How low can the lattice energy of rigid-ion MgWO₄ be, over all crystal structures?

Ions are modelled as classical hard spheres with central point charges: Mg²⁺ of radius 0.7 Å, W⁶⁺ of radius 0.6 Å and O²⁻ of radius 1.4 Å. Two ions that don't overlap have the energy Z_i Z_j/r, with r in Å, so the unit is e²/(4πε₀ Å), about 14.4 eV. The radii only define a model, which needn't reproduce a real compound. Bound E₀, the infimum of the Ewald energy per formula unit over all periodic arrangements with the composition MgWO₄, at any density and with any cell.

Bounds are rounded outwards (lower ones down, upper ones up), and the separate crystals' energies up. Gaps come from the printed bounds, as does the final percentage saved, which is rounded up.

Onsager spreads each charge over its ion's surface. By Newton's theorem no pair energy changes, and the total with the self-energies Z²/(2R) is a nonnegative field energy. So E₀ ≥ −(4/0.7 + 36/0.6 + 16/1.4)/2 ≈ −(5.7143 + 60 + 11.4286)/2 ≥ −38.6. Shells of like sign may overlap, since that only lowers their repulsion. So the cations' shells can grow by δ if the anions' shrink by δ. The best δ solves 4/(0.7 + δ)² + 36/(0.6 + δ)² = 16/(1.4 − δ)², and δ = 0.62 gives E₀ ≥ −(4/1.32 + 36/1.22 + 16/0.78)/2 ≈ −(3.0303 + 29.5082 + 20.5128)/2 ≥ −26.53.

The contact distances are Mg–Mg 1.4, Mg–W 1.3, Mg–O 2.1, W–W 1.2, W–O 2, O–O 2.8, and the radius ratios are 0.50 and 0.43. Each structure type (or its antitype) below has its free parameters tuned within a range and is shrunk until ions touch. Only the nearest shells are listed.
type | O around Mg | O around W | touching, to 0.5% | volume (Å³) | E, at most
TlAlF₄ (c/a = 1.72) | 8 at 3.17, 8 at 3.98 | 6 at 2.00, 16 at 4.47 | W–O | 110 | −20.200
zircon (c/a = 1.05) | 4 at 2.10, 4 at 3.82 | 4 at 2.04, 4 at 2.79 | Mg–O, O–O | 93.5 | −19.637
The first is P4/mmm with a = 4.000 and c/a = 1.72, Mg at (1/2, 1/2, 1/2), W at (0, 0, 0), O at (0, 1/2, 0) and (0, 0, 0.291). Separate crystals, MgO (rock salt type, −3.3286) + WO₃ (ReO₃ type, −17.9079), give −21.236, which is lower.
The TlAlF₄ type lies 6.33 above the better smearing bound. No shells overlap in it, so all of that is field energy.

More generally, replace each pair energy by a smooth h_ij(r) that is no larger beyond contact. If the matrix of Fourier transforms ĥ_ij(k) is positive semidefinite, the sum of h over all pairs and self-pairs is a sum of squares over k, so E₀ ≥ −[h_MgMg(0) + h_WW(0) + 4h_OO(0)]/2. A semidefinite program takes h_ij as a Gaussian-smoothed pair energy plus a polynomial in r² times a Gaussian, and interval arithmetic verifies it. Its dual is the relaxed optimum, a set of neighbour shells (uncertified, and counted only above 0.02 neighbours) that no crystal need have. Gaps are relative to the best lattice energy found.
method | O touching Mg | O touching W | h_MgMg(0), h_WW(0), h_OO(0) | lower bound | gap | seconds (per Gaussian width)
ionic radii | – | – | 5.714, 60.000, 2.857 | −38.6 | 82% | –
shifted radii | – | – | 3.030, 29.508, 5.128 | −26.53 | 25% | –
degree 3 | 2.81 | 8.46 | 2.259, 21.511, 5.270 | −22.43 | 5.6% | 1.5
degree 7 | 2.6 | 7.93 | 2.2633, 21.6017, 5.0186 | −21.970 | 3.5% | 2.5
degree 15 | 2.58 | 7.83 | 2.264, 21.600, 4.998 | −21.928 | 3.3% | 5.5
degree 23 | 2.58 | 7.83 | 2.264, 21.602, 4.997 | −21.927 | 3.3% | 9.0
So −21.927 ≤ E₀ ≤ −21.236.

nearest shells | relaxed optimum | TlAlF₄ type
Mg around Mg | 4.82 at 3.92, 3.65 at 4.79 | 4 at 4.00, 4 at 5.66
W around Mg | 1.85 at 3.82, 1 at 6.07 | 8 at 4.45, 16 at 7.20
O around Mg | 2.58 at 2.10, 8.19 at 4.00 | 8 at 3.17, 8 at 3.98
W around W | 9.75 at 3.73, 4.05 at 4.56 | 4 at 4.00, 4 at 5.66
O around W | 7.83 at 2.00, 26.3 at 3.90 | 6 at 2.00, 16 at 4.47
O around O | 12.2 at 2.80, 12.3 at 4.20 | 6 at 2.83, 0.5 at 2.88
Without the hard cores between like charges, the bound falls to −23.80, and the optimum has O–O pairs at 2.08.

So forming MgWO₄ from the separate crystals above can save at most 3.3% of their lattice energy.